Delsarte–Yudin bounds for 16 particles on the sphere S³ with the flat-topped repulsion exp(−(r/1.5)⁴)

N = 16 classical particles lie on the unit sphere in ℝ⁴, and r is the chord between two. The energy E sums exp(−(r/1.5)⁴) over all 120 pairs, and E₀ is its minimum. Particles may coincide.

Bounds, including those on the energy's second difference in N, are rounded outwards (lower ones down, upper ones up). Gaps and the slack on the trial come from the printed bounds.

Write exp(−(r/1.5)⁴) as f(t), with t = x·y = 1 − r²/2. The zonal polynomials of S³ are P₁ = t, P₂ = (4t² − 1)/3, P₃ = 2t³ − t, P₄ = (16t⁴ − 12t² + 1)/5, P₅ = (16t⁵ − 16t³ + 3t)/3, … By the addition theorem, each structure factor S_k = 1 + (1/8) Σ_pairs P_k(t) is a sum of squares. For h = Σ c_k P_k,
E = 128 c₀ − 8 h(1) + Σ_pairs (f − h) + 8 Σ_(k≥1) c_k S_k,
so E₀ ≥ 128 c₀ − 8 h(1) if h ≤ f and c₁, c₂, … ≥ 0. Numerically f = 0.486 + 0.592 P₁ + 0.0710 P₂ − 0.119 P₃ − 0.0403 P₄ + 0.00594 P₅ + 0.00453 P₆ + … The negative P₃ term rules out h = f.

Linear programs find h, and interval arithmetic proves h ≤ f. The dual optimum (uncertified) gives a particle w partners at each contact point t, and its first negative S_k shows the least degree worth trying next.
degree | t (w) with w ≥ 0.01 | f(t) | lower bound | next S_k ≤ −0.002 (k ≤ 20) | seconds
1 | −0.261 (12.7), 1 (2.3) | 0.285, 1 | 47.390 | – | 0.02

The best of 300 descents puts the particles on 5 sites, to within r = 0.02: 1 site holding 4 and 4 sites holding 3. Pairs of sites lie at t = −0.300 (×4), −0.213 (×6). Its S_k start 0.0098, 0.13, 6.0, 4.0, 1.1, 3.7. Its verified energy gives 47.390 ≤ E₀ ≤ 47.502. Random positions average 58.34, so the correlation energy (the amount that the upper bound saves) is 10.84. Relative to the correlation energy, the gap is 1.0% at degree 1.

A short certificate is exactly
h = 0.4326 + 0.567 P₁,
with h ≤ f proved on 9 subintervals. It has h(1) = 0.9996 against f(1) = 1, so E₀ ≥ 47.376. Its slack on the trial is 0.126. From unrounded values, S₁ supplies 35.2% of that. The table shares out the rest, assigning the trial's pairs to the nearest local minimum of f − h.
t | P₁ | f | h | pairs | share of slack
−0.261 | −0.261 | 0.2847 | 0.2846 | 102 | 59.1%
1 | 1 | 1.0000 | 0.9996 | 18 | 5.7%

The same h gives E₀ ≥ 0.2163N² − 0.4998N for every N.
N | lower | trial's sites × occupancy | upper
14 | 35.3976 | 4×3 + 1×2 | 35.4811
15 | 41.1705 | 5×3 | 41.1865
16 | 47.376 | 1×4 + 4×3 | 47.502
17 | 54.014 | 2×4 + 3×3 | 54.179
18 | 61.084 | 3×4 + 2×3 | 61.237
With the best bounds for 16, this puts E₀(17) − 2E₀(16) + E₀(15) between 0.18 and 0.59.

Must particles come close? If all pairs have r ≥ r₀, h ≤ f is only needed there, and degree 20 gives E ≥ 47.403 for r₀ = 0.05, E ≥ 47.442 for r₀ = 0.1 and E ≥ 47.597 for r₀ = 0.2. The last exceeds the upper bound, so every ground state has a pair with r < 0.2.